Two-sided bounds on the ionization energies of nitric acid

Nitric acid, HNO₃, has the SMILES O[N+](=O)[O-], whose order numbers its heavy atoms. It is held planar, with these (y, z) in Å: O1 (−0.85, −0.58), N2 (0.15, 0.42), O3 (1.30, 0.02), O4 (−0.28, 1.54), H on O1 (−0.32, −1.40). Ĥ is the Coulomb Hamiltonian of 8 electrons (24 more are frozen) in 7 orbitals: 2a″² 12a′² 13a′² 3a″² of Hartree–Fock (RHF) in cc-pVDZ, and the span of their 3 most occupied MP2 natural virtuals. Its rounded integrals define a finite-basis problem, not the continuum one. Energies are in eV, with totals counted from E(RHF) = −279.466 Eh. The Fock levels are 2a″ −15.81 (81% on O1), 12a′ −14.74 (56% on O4), 13a′ −14.31 (63% on O3), 3a″ −13.38 (52% on O3), 4a″ 5.74 (46% on N2), 14a′ 17.66 and 15a′ 27.08. Percentages are uncertified weights of orbitals on atoms and, below, of vectors in excitations i → a of the RHF determinant (only the largest are listed).

ψ is the lowest of 254 ¹A′ states (in Cs). Bound the vertical ionization energies I₁ ≤ I₂ ≤ …, counted within each symmetry, to ²A″ and ²A′ states of HNO₃⁺ in the same orbitals, with trial spaces of up to n + 1 holes and n particles (1h, 2h1p, …) and sharp floors under higher levels. Bounds are rounded outwards. Widths are taken from the printed bounds; other table entries, intermediate steps and diagnostics use unrounded values.

As exceptions, the intervals for I + ε and comparisons between bounds come from the printed numbers. In the tables, the Ritz value θ₁ is an upper bound, and so is rounded up.

A converged Temple bound fixes ψ's energy at −1.9950. Counted from there, Ritz values θ_j are upper bounds on I_j. Let W be the Gram matrix of their residuals, with W₁₁ = σ₁². Let β_m be level m + 1, rounded down after an untimed diagonalization and proved by a Cholesky factorization, so that I_(m+1) ≥ β_m. If θ_m < β_m, the eigenvalues of the m×m matrix θ_j δ_jk − W_jk/√((β_m − θ_j)(β_m − θ_k)) are lower bounds on I₁ to I_m (Lehmann; Temple for m = 1).

²A″ has 392 states, beginning with 92% 3a″ hole, 89% 2a″ hole, 38% 13a′² → 4a″ and 91% 12a′ 13a′ → 4a″, and β₁ = 14.74, β₂ = 21.07 and β₃ = 21.19. The bare 3a″ hole has θ = 13.377 + 1.995, and 36% of its variance is from 2h1p terms; its largest part is 13% 13a′ 3a″² → 4a″ 14a′. At 3h2p, θ₁ = 13.230, θ₂ = 14.850, W₁₁ = 5.307, W₂₂ = 7.080 and |W₁₂| = 0.2495. Temple gives I₁ ≥ 13.230 − 5.307/(14.74 − 13.230) ≈ 9.71. For m = 2 the diagonal is 13.230 − 5.307/7.840 = 12.55 and 14.850 − 7.080/6.220 = 13.71, and the coupling 0.2495/√(7.840×6.220) = 0.0357, so I₁ ≥ 12.55 and I₂ ≥ 13.71.
space | size | ms | θ₁ | σ₁ | I₁ ≥ (m = 1) | I₁ ≥ (m = 2) | I₁ ≥ (m = 3) | I₂ without β₁
1h | 2 | 0.5 | 15.38 | 9.26 | – | −15.48 | – | [0.32, 17.81]
2h1p | 26 | 0.6 | 14.11 | 6.77 | −57.87 | −2.31 | – | [7.52, 16.68]
3h2p | 122 | 1 | 13.24 | 2.30 | 9.71 | 12.55 | – | [13.71, 14.86]
4h3p | 270 | 4 | 13.17 | 1.01 | 12.52 | 13.03 | 13.03 | [14.14, 14.81]
5h4p | 366 | 6 | 13.1516 | 0.206 | 13.1248 | 13.1462 | 13.1462 | [14.7401, 14.7497]
6h5p | 390 | 7 | 13.1513 | 0.0553 | 13.1493 | 13.1508 | 13.1508 | [14.7451, 14.7494]
At 3h2p, m = 2 is 5.1 times as tight as Temple.

²A′ has 392 states, beginning with 83% 13a′ hole, 83% 12a′ hole, 59% 12a′ 3a″ → 4a″ and 84% 13a′ 3a″ → 4a″, and β₁ = 13.75, β₂ = 21.03 and β₃ = 21.71. The bare 13a′ hole has θ = 14.310 + 1.995, and 41% of its variance is from 2h1p terms; its largest part is 16% 13a′ 3a″² → 4a″². At 4h3p, Temple gives I₁ ≥ 13.127 − 1.200²/(13.75 − 13.127) ≈ 10.81.
space | size | ms | θ₁ | σ₁ | I₁ ≥ (m = 1) | I₁ ≥ (m = 2) | I₁ ≥ (m = 3) | I₂ without β₁
1h | 2 | 0.5 | 16.31 | 10.7 | – | −9.19 | – | [−7.38, 16.74]
2h1p | 26 | 0.5 | 14.31 | 7.20 | – | 5.77 | – | [6.60, 15.04]
3h2p | 122 | 1 | 13.24 | 2.73 | −1.16 | 12.26 | −22.62 | [12.86, 13.88]
4h3p | 270 | 4 | 13.13 | 1.20 | 10.81 | 12.94 | 12.95 | [13.56, 13.78]
5h4p | 366 | 6 | 13.1096 | 0.252 | 13.0105 | 13.1014 | 13.1021 | [13.7515, 13.7590]
6h5p | 390 | 7 | 13.1090 | 0.0121 | 13.1086 | 13.1088 | 13.1088 | [13.7584, 13.7585]
At 3h2p, m = 2 is 15 times as tight as Temple.

The best bounds, including those from β, compare with Koopmans' theorem (ε is the Fock level, as rounded) as follows, for the distinct tabulated levels enclosed to within 2 eV:
state | largest part | I | width/I | Koopmans' −ε | I + ε
1 ²A′ | 83% 13a′ hole | [13.1088, 13.1090] | 0.0015% | 14.31 | [−1.2012, −1.2010]
1 ²A″ | 92% 3a″ hole | [13.1508, 13.1513] | 0.0038% | 13.38 | [−0.2292, −0.2287]
2 ²A′ | 83% 12a′ hole | [13.7584, 13.7585] | 0.00073% | 14.74 | [−0.9816, −0.9815]
2 ²A″ | 89% 2a″ hole | [14.7451, 14.7494] | 0.029% | 15.81 | [−1.0649, −1.0606]

So 1 ²A′ lies at least 0.0418 eV below 1 ²A″, against Koopmans' order.